A ±J spin glass on the checkerboard lattice, repeating every 18 sites

The infinite checkerboard lattice consists of the integer points (x, y) with x + y odd, with metric R² = x² + y². Only symmetries that also keep the grid of points with x and y both even count. Spins σ = ±1 have H = −Σ J σσ′, with bonds on the pairs at R² = 2 and those at 4 with a grid point at their midpoint. The couplings have periods (6,0) and (0,6). A cell's sites are a (1,0), b (3,0), c (5,0), d (0,1), e (2,1), f (4,1), g (1,2), h (3,2), i (5,2), j (0,3), k (2,3), l (4,3), m (1,4), n (3,4), o (5,4), p (0,5), q (2,5), r (4,5). Two letters name a bond, which may cross into the next cell. Unless listed, J = 1.

Sample 1: J = −1 on ac, be, br, cr, dj, eh, fl, hk, jp, km, mq, no, nr.
Sample 2: J = −1 on ae, ap, aq, br, cp, dj, fl, fr, gi, hi, hl, il, jm, jp, mo, nr, op.
Sample 3: J = −1 on bc, cf, cp, di, dj, dp, jo, km, kn, ln, mp.
Sample 4: J = −1 on ad, ae, bc, be, cd, cf, ek, eq, fl, fr, hi, jm, ln, lr, mp, mq, no, nq.

Bound each sample's ground-state energy per cell, E₀, over all configurations of the infinite lattice.

Per cell, E = −S + 2W, where S is the sum of the strengths |J|, and W is that sum over the broken (positive) terms. A loop with a negative product of J is frustrated: it must break a bond. If such loops are weighted so that those through each term add to at most its strength, their total weight is at most W. Those tried here repeat no letter, and loops must close in the infinite lattice.

Sample 1 has S = 54. Its shortest candidates have 3 terms (abe, acd, acp, beq, bfr, cfr, dgj, dij, egh, fhl, fil, ghk, jmp, jop, kmn, lno, lnr, mnq), and the best weights give W ≥ 9. Breaking ac, be, dj, fl, fr, gh, jp, ln, mn in every cell would pay for these, but gives apmq no break. Allowing up to 4, 5 terms (40, 78 candidates) gives 11, 12.
The certificate puts weight 1 on acd, beq, cfr, dij, fil, lnr, mnq, eghk, gjmk, jomp, abfhe, bcpor. So E₀ ≥ −54 + 2·12 = −30.
Setting σ = +1 only on k, n, p, q, and reversing all spins with each step of (0,6), breaks ac, be, dj, eh, ek, fl, fr, gk, ln, mn, mp, op, so W = 12 and E₀ = −30. The shortest loops proved 75% of W. A ground state can break terms with spare strength only at zero density, and here these are ap, aq, dg, dp, gi, hi, hl, kn, kq, lo, no.

Sample 2 has S = 54. Its shortest candidates have 3 terms (abe, abq, adp, bcr, cdp, cfr, dgi, dgj, dij, fhi, gij, hil, lnr, nor), and the best weights give W ≥ 7. Breaking ab, cr, dg, dp, hi, ij, nr in every cell would pay for these, but gives gjmk no break. Allowing up to 4, 5 terms (28, 66 candidates) gives 9, 10.
The certificate puts weight 1 on adp, abq, bcr, dij, fhi, gjmk, hknl, lonr, acdge, cfrop. So E₀ ≥ −54 + 2·10 = −34.
Setting σ = +1 only on a, d, j, l, r, and reversing all spins with each step of (6,0), breaks ab, cr, dg, dj, dp, gj, hi, ln, lo, or, so W = 10 and E₀ = −34. The shortest loops proved 70% of W. Strength is spare on be, bf, eh, ek, eq, fl, gh, gi, il, jo, jp, kq, mn, mo, mp, mq, nq.

Sample 3 has S = 54. Its shortest candidates have 3 terms (acp, adp, bcr, cfr, dgi, dgj, jmo, jmp, jop, kmq, knq, lno, lnr, mop), and the best weights give W ≥ 7. Breaking ap, cr, dg, jm, kq, ln, op in every cell would pay for these, but gives ijol no break. Allowing up to 4, 5 terms (28, 54 candidates) gives 8, 9.
The certificate puts weight 1 on acp, bcr, dgj, kmq, lnr, adige, hknol; 1/2 on jmp, jmo, jop, mop. So E₀ ≥ −54 + 2·9 = −36.
Setting σ = +1 only on c, d breaks ac, ad, cr, dg, jo, km, kn, ln, mp, so W = 9 and E₀ = −36. The shortest loops proved 78% of W. Strength is spare on ab, aq, be, bf, bq, cd, cf, dp, eh, ek, eq, fh, fi, fl, fr, gh, gk, hi, ij, il, mn, nq, or.

Sample 4 has S = 54. Its shortest candidates have 3 terms (adp, bcr, bfr, cdp, egk, ehk, fhi, fhl, fil, hil, jmo, kmq, knq, lor, mop, nor), and the best weights give W ≥ 8. Breaking br, dp, ek, fh, il, kq, mo, or in every cell would pay for these, but gives gjmk no break. Allowing up to 4, 5 terms (32, 66 candidates) gives 9, 10.
The certificate puts weight 1 on adp, egk, fil, jmo, kmq, nor, behf, bcfr, hknl, cpolr. So E₀ ≥ −54 + 2·10 = −34.
Setting σ = −1 only on a, b, f, i, m, n, o, r, and reversing all spins with each step of (6,0) or (0,6), breaks br, dp, ek, fh, il, km, kn, lo, mo, no, so W = 10 and E₀ = −34. The shortest loops proved 80% of W. Strength is spare on ab, ac, ae, aq, bq, cd, dg, di, dj, eq, gh, gi, gj, hi, ij, jp, mn, mp, nq.

All this took 0.5 s, with the cell's loops already listed.